Temple and Schur bounds for Fe₄ as a sulfide-bridged cubane

All 4 sites are Fe²⁺ (s = 2). H = Σ J Sᵢ·Sⱼ over 6 bonds (model values, cm⁻¹):
J = 100 on 1–3, 3–4
J = 80 on 1–2
J = 70 on 2–4
J = 55 on 1–4
J = 50 on 2–3
Bound E(S), the lowest energy of total spin S, and find the ground state's spin.

Bounds are rounded outwards (lower ones down, upper ones up), and the squared elements w and the terms of Schur's sum are rounded up. Errors and differences come from the printed numbers.

With S(…) summing spins, H is H₀ = 55 S₁·S₄ + 100 S(1,4)·S₃ + 70 S(1,3,4)·S₂ plus V = 10 S₁·S₂ − 20 S₂·S₃. If S(1,4) and S(1,3,4) have spins a and b, H₀ has Kambe's levels ε = −22.5 a(a+1) + 15 b(b+1) + 35 S(S+1) − 840. Piece by piece,
  10 S₁·S₂ ≥ −10×2×(2 + 1) = −60
  −20 S₂·S₃ ≥ −20×2×2 = −80
So V ≥ −60 − 80 = −140.

By Weyl, a sector's nth level is at least its nth ε − 140; ρ is this bound for n = 2. Its first Kambe state has ⟨H⟩ = η ≥ E, where each bond of V adds J × projection factors × the dot product of the groups it joins. V's squared elements w to other states follow from 6j symbols, and only nonzero ones are listed. Temple gives E ≥ η − Σw/(ρ − η) if η < ρ. The Schur complement gives E ≥ L if L < ρ and Σ w/(ε − 140 − L) ≤ η − L.

S = 0, 5 multiplets: (a, b) = (4, 2) at ε = −1200, (3, 2) at −1020, (2, 2) at −885, (1, 2) at −795, …
  η = −1200 + 10×(5/6)×(−6) − 20×(−2/3)×(−6) = −1330, and ρ = −1160.
  To (3, 2) at −1020: w = 10²×9/7 < 128.572
  Temple: E ≥ −1330 − 128.572/170 ≥ −1330.757.
  Schur: L = −1330.753 works, as 128.572/170.753 ≤ 0.752971 ≤ 0.753.

S = 1, 12 multiplets: (a, b) = (4, 2) at ε = −1130, (4, 3) at −1040, (3, 1) at −1010, (3, 2) at −950, …
  η = −1130 + 10×(5/6)×(−5) − 20×(−2/3)×(−5) = −3715/3, between −1238.33334 and −1238.33333, and ρ = −1180.
  To (4, 3) at −1040: w = (10 + 2×20)²×5/9 < 1388.9
  To (3, 1) at −1010: w = 10²×81/70 < 115.72
  To (3, 2) at −950: w = 10²×25/28 < 89.286
  To (3, 3) at −860: w = 10²×1/105 < 0.95239
  Temple: E ≥ −1238.33334 − 1594.85839/58.33333 ≥ −1265.674.
  Schur: L = −1257.796 works, as 1388.9/77.796 + 115.72/107.796 + 89.286/167.796 + 0.95239/257.796 ≤ 17.85311 + 1.07351 + 0.53212 + 0.0037 = 19.46244 ≤ 19.46266.

Diagonalization certifies −1330.45981 ≤ E(0) ≤ −1330.45980. Errors from that upper end, relative to η − E ≈ −1330 + 1330.4598 = 0.4598, with Schur and Ritz keeping the lowest Kambe states exactly:
  Weyl: ≥ −1340 (2075%)
  Temple: ≥ −1330.757 (65%)
  1 state: ≥ −1330.753 (64%), ≤ −1330 (100%)
  2 states: ≥ −1330.46065 (0.18%), ≤ −1330.4584 (0.30%)
  3 states: ≥ −1330.45982 (<0.01%), ≤ −1330.45980 (<0.01%)
Second-order perturbation theory, −1330 − 128.572/180 ≈ −1330.714, is too low by 55% of η − E.

For other spins Weyl gives E(2) ≥ −1130 from (4, 2), E(3) ≥ −920 from (4, 2), E(4) ≥ −640 from (4, 2), and no less for the rest. So S = 0 is lowest, by between −1257.796 + 1330.4598 = 72.6638 and −1238.33333 + 1330.45981 = 92.12648 cm⁻¹.